A one-dimensional cluster A₃B with contact forces

The real line holds three bosons A of mass 9 and one particle B of mass 5. H = Σpᵢ²/2mᵢ + Σgᵢⱼδ(xᵢ − xⱼ) over six pairs (ħ = 1), where g(AA) = −2 and g(AB) = −3. Is A₃B stable, and where is the bottom E of its spectrum?

Decimal bounds, including those on the margin of stability, are rounded outwards (lower ones down, upper ones up). Percentages come from the printed bounds.

A pair of reduced mass μ has the cusp exp(−κ|x|), with κ = −μg: κ(AA) = 2 × 9/2 = 9 and κ(AB) = 3 × 45/14 = 135/14. So A₂ is bound at −½ × 9 × 2 = −9 and AB is bound at −½ × 135/14 × 3 = −405/28.

Hall–Post: the internal kinetic energy is the sum of the pairs' relative ones with weights (mᵢ + mⱼ)/32, and each weight divides that pair's energy. That gives E ≥ −3 × 9/(9/16) − 3 × (405/28)/(7/16) = −7212/49 ≥ −147.1837.

Barta: E is at least the least Hψ/ψ of any positive ψ. The product ψ of the six cusps cancels every δ, and decays in each gap at the rate a = Σκ of the pairs spanning it. With vᵢ = −∂ᵢ ln ψ/mᵢ, the two orderings up to reflection have
ordering | a | v | Hψ/ψ = −Σ½mv² | probability
AAAB | 387/14, 261/7, 405/14 | −43/14, −15/14, 13/14, 81/14 | −16641/392 − 2025/392 − 1521/392 − 32805/392 = −6624/49 | 43/88
AABA | 387/14, 261/7, 387/14 | −43/14, −15/14, 27/14, 43/14 | −16641/392 − 2025/392 − 3645/392 − 16641/392 = −4869/49 | 45/88
The least value, in AAAB, proves E ≥ −6624/49 ≥ −135.1837. The probabilities go as 1/Πa, and averaging gives E ≤ −71991/616 ≤ −116.8685.

The v need not be a gradient. Squaring ∂ᵢ + mᵢvᵢ proves E ≥ −max Σ½mv² whenever the separation speeds of two neighbours, before and after their exchange, add up to at least −2g: 4 for AA and 6 for AB. The optimum rounds to this, with v reversed and negated in mirror images.
ordering | v | Σ½mv²
AAAB | −2.97, −0.97, 1.03, 5.26 | 117.87115
AABA | −3.25, −1.25, 1.75, 3.52 | 117.97555
In AAAB, for instance, AA has 2 × 2 = 4 and AB has 4.23 + 1.77 = 6 with AABA. Hence E ≥ −117.97555.

For an upper bound, let the rate in a gap depend freely on the two groups that it separates: a = 28.7 for A–A₂B, 27 for B–A₃ and 37.7 for A₂–AB.
ordering | probability | v | Σ½mv² | contacts Σga
AAAB | 0.5153 | −287/90, −1, 107/90, 5.4 | 129.5 | −57.4 − 75.4 − 81 = −213.8
AABA | 0.4847 | −287/90, −1, 1.8, 287/90 | 104.1 | −57.4 − 113.1 − 86.1 = −256.6
The unrounded entries give E ≤ −117.3381, and sums of 3, 8 and 24 such functions, with identical particles told apart and then symmetrized, give −117.4594, −117.5207 and −117.5330 (0.55 s).

Against E ≤ −117.5330, relative gaps are 25% for Hall–Post, 15% for Barta and 0.33% for the unrounded v, whose bound is −117.9184 (6 ms). Uncertified, the optimum's multipliers (and the trial state) give probability 0.547 (0.526) to AAAB and 0.453 (0.474) to AABA, while ⟨δ⟩ is 15.77 (15.95) for AA and 15.69 (15.49) for AB.

The same bound on the fragments gives thresholds of at least −50.8258 for A + A₂B, −36 for B + A₃ and −657/28 for A₂ + AB. So A₃B is stable, by at least 66.7072, or about 57% of |E|.